A bound from hypervirial identities for a Coulomb-plus-linear potential in five dimensions

(a) A particle in five dimensions has H = −∇² + V with V = 9r + 6/r (ħ²/2m = 1). E₀ is its lowest energy with angular momentum ℓ = 1. Bound E₀ from below using only the relations between the moments of an eigenstate.
(b) As in (a), with ℓ = 2.
(c) As in (a), with ℓ = 3.

Bounds are rounded outwards (lower ones down, upper ones up). Gaps and percentages come from the rounded numbers as printed.

(a) Writing ψ = rYf(r), with Y a spherical harmonic, makes f a radial function in 7 dimensions, with ∇²f = f″ + 6f′/r and weight r⁶.

In an eigenstate the commutator of H with rⁿ⁺¹ d/dr averages to zero. Eliminating f′² by the equation of motion leaves E⟨rⁿ⟩ = ⟨rⁿV + rⁿ⁺¹V′/(2n + 2)⟩ − (n(n − 5)(n + 5)/(4(n + 1)))⟨rⁿ⁻²⟩. A combination of these reads E⟨w⟩ = ⟨wU⟩, and if its weight w(r) is positive then E ≥ inf U.

Here
  n = 1: E⟨r⟩ = ⟨45r²/4 + 9/2 + 3/r⟩
The weight w = r gives wU = 45r²/4 + 9/2 + 3/r, and
  r²(U − 149/8) = 45r³/4 − 149r²/8 + 9r/2 + 3 = (r − 1)²(45r/4 + 15/8) + 2(r − 3/4)² ≥ 0
so E₀ ≥ 149/8 = 18.625.

Upper bound. The mean energy of any trial state is at least E₀. The state f = e^(−a²r²/2) has ⟨rⁿ⁺²⟩/⟨rⁿ⟩ = (n + 7)/(2a²) and ⟨r⟩ = 16/(5√π·a), and kinetic energy 7a²/2. So ⟨H⟩ = 7a²/2 + 144/(5√π·a) + 32a/(5√π), which has a minimum near a = 1.17, and a = 6/5 gives E₀ ≤ 126/25 + 24/√π + 192/(25√π) < 22.914.

So 18.625 ≤ E₀ ≤ 22.914, a gap of 52% of the height above the bottom of the well (8.20). Numerically (uncertified) E₀ ≈ 22.9004. On the same scale the lower bound misses it by 52%, and the upper by 0.17%.

(b) Writing ψ = r²Yf(r), with Y a spherical harmonic, makes f a radial function in 9 dimensions, with ∇²f = f″ + 8f′/r and weight r⁸.

Eliminating f′² by the equation of motion leaves E⟨rⁿ⟩ = ⟨rⁿV + rⁿ⁺¹V′/(2n + 2)⟩ − (n(n − 7)(n + 7)/(4(n + 1)))⟨rⁿ⁻²⟩.

Here
  n = 1: E⟨r⟩ = ⟨45r²/4 + 9/2 + 6/r⟩
The weight w = r gives wU = 45r²/4 + 9/2 + 6/r, and
  r²(U − 171/8) = 45r³/4 − 171r²/8 + 9r/2 + 6 = (r − 7/6)²(45r/4 + 69/64) + (243/64)(r − 59/54)² ≥ 0
so E₀ ≥ 171/8 > 21.37.

Upper bound. The state f = e^(−a²r²/2) has ⟨rⁿ⁺²⟩/⟨rⁿ⟩ = (n + 9)/(2a²) and ⟨r⟩ = 128/(35√π·a), and kinetic energy 9a²/2. So ⟨H⟩ = 9a²/2 + 1152/(35√π·a) + 192a/(35√π), which has a minimum near a = 1.17, and a = 6/5 gives E₀ ≤ 162/25 + 192/(7√π) + 1152/(175√π) < 25.67.

So 21.37 ≤ E₀ ≤ 25.67, a gap of 39% of the height above the bottom of the well (11.0). Numerically (uncertified) E₀ ≈ 25.649. On the same scale the lower bound misses it by 39%, and the upper by 0.19%.

(c) Writing ψ = r³Yf(r), with Y a spherical harmonic, makes f a radial function in 11 dimensions, with ∇²f = f″ + 10f′/r and weight r¹⁰.

Eliminating f′² by the equation of motion leaves E⟨rⁿ⟩ = ⟨rⁿV + rⁿ⁺¹V′/(2n + 2)⟩ − (n(n − 9)(n + 9)/(4(n + 1)))⟨rⁿ⁻²⟩.

Here
  n = 1: E⟨r⟩ = ⟨45r²/4 + 9/2 + 10/r⟩
The weight w = r gives wU = 45r²/4 + 9/2 + 10/r, and
  r²(U − 383/16) = 45r³/4 − 383r²/16 + 9r/2 + 10 = (r − 4/3)²(45r/4 + 81/16) + (r − 1)² ≥ 0
so E₀ ≥ 383/16 > 23.93.

Upper bound. The state f = e^(−a²r²/2) has ⟨rⁿ⁺²⟩/⟨rⁿ⟩ = (n + 11)/(2a²) and ⟨r⟩ = 256/(63√π·a), and kinetic energy 11a²/2. So ⟨H⟩ = 11a²/2 + 256/(7√π·a) + 512a/(105√π), which has a minimum near a = 1.16, and a = 6/5 gives E₀ ≤ 198/25 + 640/(21√π) + 1024/(175√π) < 28.42.

So 23.93 ≤ E₀ ≤ 28.42, a gap of 33% of the height above the bottom of the well (13.7). Numerically (uncertified) E₀ ≈ 28.373. On the same scale the lower bound misses it by 32%, and the upper by 0.34%.